Weighted cluster bounds for the t–J model on the square lattice at n = 1/3

Spin-½ electrons move on an infinite two-dimensional lattice, and the operators c are projected so that no site is doubly occupied. The bond vectors, in the lattice basis, are (1,0), (0,1). Each site has four bonds.

  H = Σ_bonds [−t T_ij + J(S_i·S_j − (1/4) n_i n_j)],

with T_ij = Σ_σ (c†_iσ c_jσ + h.c.), n_i = n_i↑ + n_i↓ and S_i the spin at i. Here t = 1 and J = 1.5. There are n = 1/3 electrons per site, and e is the ground-state energy per site. How well do clusters of 2 to 10 sites bound e from below?

Bounds are rounded outwards (lower ones down, upper ones up). Unless stated otherwise, gaps and percentages come from the printed numbers.

Single bonds. First write H as a sum of two-site operators h.
  2 per cell: h = −T_12 + 1.5 S_1·S_2 − 0.375 n_1 n_2. With N = 0 to 2 electrons the lowest levels are 0, −1 and −1.5.
A bond holds N = 2/3 on average, and the cheapest mixture has N = 0 and 1, with weights 1/3 and 2/3, so e ≥ 2 × [1/3 × (0) + 2/3 × (−1)] ≥ −1.3334.

Upper bounds come from trial states. Uncorrelated sites, filled at random, have energy −1/12. A Fermi sea with one fixed spin direction on each site (a net spin of 0.17 per site) gives e ≤ −0.7500. Separate strips holding 7/8 of the bonds, in matrix-product states of bond dimension 120, give e ≤ −0.9073. A gap is the distance from a lower bound to −0.9073, relative to the energy −1/12 + 0.9073 ≈ 0.8240 gained over the uncorrelated sites.

Anderson's clusters. Averaging a ground state over the lattice's symmetries keeps its energy and gives equivalent terms equal means. So if a cluster operator h has the same total coefficient, for each type of term, as one cell of H − μ Σ n_i, then e − (1/3)μ = ⟨h⟩, which is at least the lowest level λ of h over all sectors of particle number and Sᶻ. Each bound has its own best μ, and a cluster's means refer to a mixture of the lowest states of h with the right density. The table gives the lower bound on e when each total is shared equally, and when the shares are optimized. Sites are named by position, so 10 is the site at (1,0).
row | sites | shape | bonds | largest sector | equal weights | optimized | gap | seconds
(a) | 00 01 10 | path | 2 | 6 | −1.4143 | −1.3334 | 52% | <0.1
(b) | 00 01 10 11 | 4-ring | 4 | 12 | −1.2794 | −1.2794 | 45% | <0.1
(c) | 00 01 02 11 | star | 3 | 12 | −1.4112 | −1.2799 | 45% | <0.1
(d) | 00 01 02 10 11 | 4-ring, one dangling site | 5 | 30 | −1.3359 | −1.2692 | 44% | <0.1
(e) | 01 10 11 12 21 | star | 4 | 30 | −1.4373 | −1.2677 | 44% | <0.1
(f) | 00 01 02 10 11 12 | two 4-rings | 7 | 90 | −1.2966 | −1.2681 | 44% | <0.1
(g) | 01 02 10 11 12 21 | 4-ring, two dangling sites | 6 | 90 | −1.3978 | −1.2677 | 44% | <0.1
(h) | 00 01 02 10 11 12 21 | two 4-rings, one dangling site | 8 | 210 | −1.2601 | −1.1846 | 34% | 0.2
(i) | 00 01 02 10 11 12 20 21 | three 4-rings | 10 | 560 | −1.1892 | −1.1463 | 29% | 0.4
(j) | 01 02 10 11 12 13 21 22 | two 4-rings, two dangling sites | 9 | 560 | −1.2331 | −1.1318 | 27% | 0.5
(k) | 00 01 02 10 11 12 20 21 22 | four 4-rings | 12 | 1680 | −1.1222 | −1.1065 | 24% | 0.6
(l) | 01 02 03 10 11 12 13 21 22 | three 4-rings, one dangling site | 11 | 1680 | −1.1983 | −1.1163 | 25% | 2
(m) | 01 02 03 10 11 12 13 21 22 23 | four 4-rings, one dangling site | 13 | 4200 | −1.1426 | −1.0891 | 22% | 5
(n) | 01 02 10 11 12 13 20 21 22 31 | three 4-rings, two dangling sites | 12 | 4200 | −1.2055 | −1.1019 | 24% | 5
With equal weights (d), (e), (f), (g), (l), (m) and (n) each lose to some smaller cluster. Optimized, (k) with 9 sites beats every equal-weight row. At equal size, optimized (e) beats (d), (g) beats (f) and (j) beats (i) despite having fewer bonds.

Number the sites as listed, from 1. Row (c) has bonds 12 23 24. Its optimized weights, at μ = −3.34, round to
  h = −2(T_12 + T_23 + T_24)/3 + 3(S_1·S_2 + S_2·S_3 + S_2·S_4)/3 − 0.75(n_1 n_2 + n_2 n_3 + n_2 n_4)/3 + 1.6(n_1 + n_3 + n_4)/3 + 1.74 n_2.
With 0, 1, 2, … electrons the lowest levels are about 0.00, −0.166, −0.167, 0.46, 1.34. The proved minimum gives e ≥ −0.1674 − 3.34 × 1/3 ≥ −1.2808. A separate certificate, not shown, has less rounded coefficients, and its own minimum over all particle numbers gives −1.2799.

Row (d) has bonds 12 14 23 25 45. Its optimized weights, at μ = −3.51, round to
  h = −0.96(T_12 + T_25)/2 − 0.56(T_14 + T_45)/2 − 0.48 T_23 + 1.29(S_1·S_2 + S_2·S_5)/2 + 1.03(S_1·S_4 + S_4·S_5)/2 + 0.68 S_2·S_3 − 0.42(n_1 n_2 + n_2 n_5)/2 − 0.07(n_1 n_4 + n_4 n_5)/2 − 0.26 n_2 n_3 + 1.32(n_1 + n_5)/2 + 1.27 n_2 + 0.43 n_3 + 0.49 n_4.
The levels are about 0.00, −0.099, −0.099, 0.26, 0.78, 1.45. The proved minimum gives e ≥ −0.0994 − 3.51 × 1/3 = −1.2694. A separate certificate with less rounded coefficients gives −1.2692.

Row (e) has bonds 13 23 34 35. Its optimized weights, at μ = −3.49, round to
  h = −2(T_13 + T_23 + T_34 + T_35)/4 + 3(S_1·S_3 + S_2·S_3 + S_3·S_4 + S_3·S_5)/4 − 0.75(n_1 n_3 + n_2 n_3 + n_3 n_4 + n_3 n_5)/4 + 1.74(n_1 + n_2 + n_4 + n_5)/4 + 1.75 n_3.
The levels are about 0.00, −0.104, −0.104, 0.37, 0.83, 1.61. The proved minimum gives e ≥ −0.1045 − 3.49 × 1/3 ≥ −1.2679. A separate certificate with less rounded coefficients gives −1.2677.

Row (k) has bonds 12 14 23 25 36 45 47 56 58 69 78 89. In its certificate, at μ = −2.06, h is the sum over rows of the coefficient times the average of the operators.
operators | equal share | mean at equal shares (uncertified) | optimized coefficient, rounded
T_ij, total −2:
  T_12, T_14, T_23, T_36, T_47, T_69, T_78, T_89 | 2/3 | 0.44 | −1.22
  T_25, T_45, T_56, T_58 | 1/3 | 0.49 | −0.78
S_i·S_j, total 3:
  S_1·S_2, S_1·S_4, S_2·S_3, S_3·S_6, S_4·S_7, S_6·S_9, S_7·S_8, S_8·S_9 | 2/3 | −0.04 | 1.32
  S_2·S_5, S_4·S_5, S_5·S_6, S_5·S_8 | 1/3 | −0.05 | 1.68
n_i n_j, total −0.75:
  n_1 n_2, n_1 n_4, n_2 n_3, n_3 n_6, n_4 n_7, n_6 n_9, n_7 n_8, n_8 n_9 | 2/3 | 0.07 | −0.5
  n_2 n_5, n_4 n_5, n_5 n_6, n_5 n_8 | 1/3 | 0.14 | −0.25
n_i, total 2.06:
  n_1, n_3, n_7, n_9 | 4/9 | 0.24 | 0.6
  n_2, n_4, n_6, n_8 | 4/9 | 0.40 | 0.97
  n_5 | 1/9 | 0.44 | 0.49
The levels are about 0.00, −0.22, −0.420, −0.420, −0.420, −0.35, −0.29, −0.08, 0.01, 0.17. The proved minimum gives e ≥ −0.4201 − 2.06 × 1/3 ≥ −1.1068. A separate certificate with less rounded coefficients gives −1.1065. Equal weights let ⟨n_5⟩ exceed ⟨n_1⟩ by 0.20, and the optimum brings both to about 0.33.

Reweighting (k) gains 0.0157, or 7.3% of its gap at equal weights. By the unrounded bounds of separate runs, reweighting only n_i gives 65% of that gain, only n_i n_j gives 29%, only T_ij gives 18% and only S_i·S_j gives 6%. Reweighting all but n_i gives 71%, all but n_i n_j gives over 99%, all but T_ij gives 95% and all but S_i·S_j gives 75%.

The gap 0.1992 of (k) splits among the terms of H by the difference of their uncertified means:
term | coefficient per site | mean in the bound | in the best trial state | part of the gap
T_ij | −2 | 0.4592 | 0.3763 | 0.166
S_i·S_j | 3 | −0.0424 | −0.0301 | 0.037
n_i n_j | −0.75 | 0.0812 | 0.0861 | −0.004

Result: −1.0891 ≤ e ≤ −0.9073, a gap of 22%. The lower bound comes from row (m), by a separate certificate that is not shown. The best mean-field energy found, −0.7500, is too high by 0.1573 to 0.3391.